Magnetization steps of spins 1 on a pentagonal bipyramid

All 7 sites have spin s = 1. H = Σ J Sᵢ·Sⱼ over 15 bonds:
J = 1 on 1–2, 1–5, 1–6, 1–7, 2–3, 2–6, 2–7, 3–4, 3–6, 3–7, 4–5, 4–6, 4–7, 5–6, 5–7
Bound the lowest energy E(S) of each total spin. With M the total Sᶻ, which M are provably the ground state's in H − hM?

Bounds on E(S) are rounded outwards (lower ones down, upper ones up). Gaps, steps and percentages come from the printed numbers.

The polarized state has E(7) = 15×1 = 15. A magnon Σ uᵢS⁻ᵢ lowers this by ε if εuᵢ = Σⱼ J sⱼ(uᵢ − uⱼ). Here Σⱼ J sⱼ is 4 on {1…5} and 5 on {6,7}, which leads to ε(ε − 5)(ε − 7)(ε² − 9ε + 19)² = 0. The largest ε is 7. With each spin split into 2s spins 1/2, magnons are bosons whose hard cores and SᶻSᶻ repulsion (J > 0) only raise the energy, so E(7 − k) ≥ 15 − 7k, and ε is the saturation field. A mode with this ε has u = 2 on {1…5} and −5 on {6,7}.

For S = 3, split H − 4M into solvable pieces and their symmetry images, whose minima add up to a lower bound. S(A) sums the spins on the sites A, and a ⊗ b → c gives the sizes of two spins and of their sum. M′ is a piece's own M:
  0.2 S₁·S₂ − 0.4M′ is least at 1 ⊗ 1 → 1: 0.2×(−1) − 0.4×1 = −0.6; likewise S₁·S₅, S₂·S₃, S₃·S₄ and S₄·S₅
  0.2 S(1,2,6)² − 0.8M′ is least at spin 1: 0.2×2 − 0.8×1 = −0.4 [10 images]
  0.2 S(6,7)·S(1…5) is least at 2 ⊗ 5 → 3: 0.2×(−12) = −2.4
Bonds in several pieces get their full J: 2×0.4 + 0.2 = 1 on 1–2, 1–6 (and bonds equivalent by symmetry). The pieces' fields total 4×0.8 + 2×0.4 = 4 on 1…5; 5×0.8 = 4 on 6, 7. Subtract the squares' s(s+1) terms, 12. The sum is −5×0.6 − 10×0.4 − 2.4 − 12 = −21.4, so at M = S, E(S) ≥ −21.4 + 4S.

A moment bound minimizes ⟨H⟩ requiring only ⟨O†O⟩ ≥ 0 for spin polynomials O of a given degree (at degree 3, scalars and vectors on connected sites), and that S² acts as S(S+1) in the moments used. From degree 2 it also uses two facts about a sector's lowest state: ⟨[H, Sᵢ·Sⱼ×Sₖ]⟩ = 0, and ⟨[O, [H, O]]⟩ ≥ 0 for O = Σ c Sᵢ·Sⱼ. At S = 3 the sizes are 4 (<0.1 s), 29 (<0.1 s) and 125 (0.3 s) moments. Certified bounds on E(S), with the pieces retuned for each S:
S | multiplets | magnons ≥ | pieces ≥ | degree 1 ≥ | degree 2 ≥ | degree 3 ≥ | trial ≤
6 | 6 | 8.000 | 7.702 | 1.999 | 7.999 | 7.999 | 8.000
5 | 21 | 1.000 | 0.545 | −4.001 | 1.999 | 1.999 | 2.001
4 | 49 | −6.000 | −4.600 | −9.001 | −3.001 | −3.001 | −2.999
3 | 84 | −13.000 | −9.400 | −11.563 | −7.001 | −7.001 | −6.999
2 | 105 | −20.000 | −11.889 | −12.940 | −8.889 | −8.673 | −8.618
1 | 91 | −27.000 | −14.000 | −13.578 | −9.997 | −9.757 | −9.618
0 | 36 | −34.000 | −15.000 | −13.196 | −10.331 | −9.999 | −9.920

Relative to the spectrum's width, about 15 + 9.92 = 24.92, the worst gaps to the trial energies are 96.6% for magnons (at S = 0), 20% for pieces (at S = 0), 24% for degree 1 (at S = 4), 1.6% for degree 2 (at S = 0) and 0.56% for degree 3 (at S = 1).

M = S is lowest wherever its trial energy − hS is below the lower bound − hS′ of every other spin S′. That proves these steps below saturation:
  M = 0 between h = 0 and −9.757 + 9.92 = 0.163
  M = 1 between h = −9.618 + 9.999 = 0.381 and −8.673 + 9.618 = 0.945
  M = 2 between h = −8.618 + 9.757 = 1.139 and −7.001 + 8.618 = 1.617
  M = 3 between h = −6.999 + 8.673 = 1.674 and −3.001 + 6.999 = 3.998
  M = 4 between h = −2.999 + 7.001 = 4.002 and 1.999 + 2.999 = 4.998
  M = 5 between h = 2.001 + 3.001 = 5.002 and 8 − 2.001 = 5.999
  M = 6 between h = 8 − 1.999 = 6.001 and 15 − 8 = 7
The widest of these, at 3/7 of the full M, spans 33% of the saturation field.